Certifying the spin gap of a pentagonal bipyramid in the Hubbard model

The seven sites have one orbital each, and the 15 bonds are 1–2–3–4–5–6, 1–5, 1–6, 1–7, 2–6, 2–7, 3–6, 3–7, 4–6, 4–7 and 5–7. The Hamiltonian is H = −t Σ hᵢⱼ + U Σ nᵢ↑nᵢ↓, where hᵢⱼ = Σσ (c†ᵢσ cⱼσ + h.c.) hops along a bond. Here t = 1 and U = 1, so energies are in units of t.

For nine electrons in this finite lattice model, E(S) is the lowest energy with total spin S. Which spin lies lowest, and by how much?

Bounds are rounded outwards (lower ones down, upper ones up). Gaps and percentages come from the rounded numbers.

The one-electron levels are −4.3166, −0.6180 (twice), 0, 1.6180 (twice) and 2.3166, so nine free electrons leave an open shell, with one in the two orbitals at 1.6180.

S | multiplets | free electrons | E(S) ≤ (numerical eigenvector)
1/2 | 490 | −9.49 | −6.731
3/2 | 224 | −7.87 | −5.207
5/2 | 21 | −4.93 | −2.934

The trial states suggest Δ = E(3/2) − E(1/2) ≈ 1.524, but a positive lower bound on Δ needs a lower bound on E(3/2) above −6.731. We minimize ⟨H⟩ over moments for which ⟨A†B⟩ is a positive semidefinite matrix, and verify the dual solution in interval arithmetic. The sector enters as ⟨A†Z⟩ = 0 for Z = Σnᵢ − 9 and the total Sᶻ − S and S⁺, which annihilate a multiplet's top state. Operators that lead to an impossible sector are set to annihilate the state. Moments are averaged over the 20 permutations of the sites that preserve H. Rung 0 draws A and B from 1, cᵢσ, nᵢ, nᵢ↑nᵢ↓, cᵢ↑cᵢ↓ and the spins Sᵢ, and each later rung adds a family, all together with adjoints, spin-rotated images and i ↔ j.

rung | added | moments | seconds | E(1/2) ≥ | E(3/2) ≥ | Δ ≥ | Δ ≤
0 | – | 49 and 49 | 0.1 | −7.488 | −5.710 | 1.021 | 2.281
1 | nᵢ↓cᵢ↑ on the 7 sites | 67 and 67 | 0.1 | −6.841 | −5.317 | 1.414 | 1.634
2 | Sᶻᵢcⱼ↑ + S⁻ᵢcⱼ↓ on the 15 bonds | 168 and 168 | 0.5 | −6.778 | −5.240 | 1.491 | 1.571
3 | Sᶻᵢcₖ↑ + S⁻ᵢcₖ↓ on the 6 pairs i, k two bonds apart | 233 and 233 | 0.8 | −6.758 | −5.226 | 1.505 | 1.551
4 | nᵢcⱼ↑ on the 15 bonds | 381 and 381 | 2.3 | −6.750 | −5.212 | 1.519 | 1.543
5 | c†ᵢσ cⱼσ′ and cᵢσ cⱼσ′ on the 15 bonds | 447 and 447 | 3.3 | −6.745 | −5.209 | 1.522 | 1.538

Rung 0 is the first to prove Δ > 0, and the last bracket is 1.0% as wide as the expected gap. For the other spins, a certified diagonalization gives E(5/2) ≥ −2.935. So the ground state is a doublet, and these bounds put every other spin at least 1.522 higher. Here the sectors are small enough for verified Cholesky factorizations of H − E. With the numerical eigenvectors they give −6.7313 ≤ E(1/2) ≤ −6.7312 and −5.2073 ≤ E(3/2) ≤ −5.2072, so 1.5239 ≤ Δ ≤ 1.5241. The differences of each rung's two lower bounds, 1.524, 1.538, 1.532, 1.538 and 1.536 from rung 1 on, are only estimates. At rung 5, a rotation-invariant mixture with only ⟨S²⟩ ≥ 15/4 has 207 moments and gives E(3/2) ≥ −5.776, a loss of 0.567. Keeping Sᶻ = 3/2 but dropping the condition on S⁺ gives −5.209, with no loss at these digits.

Some uncertified moments at rung 5, beside the symmetry-averaged trial states', are:

moment | S = 1/2, optimum | S = 1/2, trial | S = 3/2, optimum | S = 3/2, trial
⟨Sᶻ₁⟩ | 0.101 | 0.101 | 0.199 | 0.199
⟨Sᶻ₆⟩ | −0.003 | −0.003 | 0.253 | 0.253
⟨h₁₂⟩ | 0.684 | 0.686 | 0.349 | 0.349
⟨h₁₆⟩ | 0.597 | 0.597 | 0.608 | 0.608
electrons per orbital at −4.3166 | 1.999 | 1.999 | 1.997 | 1.997
electrons per orbital at −0.6180 | 1.985 | 1.988 | 1.996 | 1.996
electrons per orbital at 0.0000 | 1.990 | 1.991 | 1.001 | 1.000
electrons per orbital at 1.6180 | 0.513 | 0.510 | 1.000 | 1.001
electrons per orbital at 2.3166 | 0.016 | 0.015 | 0.011 | 0.009

For other values of U the first rungs give these lower bounds on Δ.

U | E(1/2) ≤ | E(3/2) ≤ | difference | rung 1 | rung 2 | rung 3 | rung 4 | rung 5
−8 | −36.786 | −30.762 | 6.024 | 5.536 | 5.629 | 5.757 | 5.893 | 5.950
−2 | −15.526 | −13.395 | 2.131 | 2.016 | 2.060 | 2.093 | 2.118 | 2.124
2 | −4.146 | −2.633 | 1.513 | 1.059 | 1.235 | 1.326 | 1.375 | 1.450
4 | 0.619 | 1.809 | 1.190 | 0.487 | 0.731 | 0.882 | 0.918 | 0.988
8 | 9.317 | 10.185 | 0.868 | 0.009 | 0.269 | 0.454 | 0.497 | 0.565
16 | 25.780 | 26.458 | 0.678 | −0.279 | −0.009 | 0.187 | 0.237 | 0.306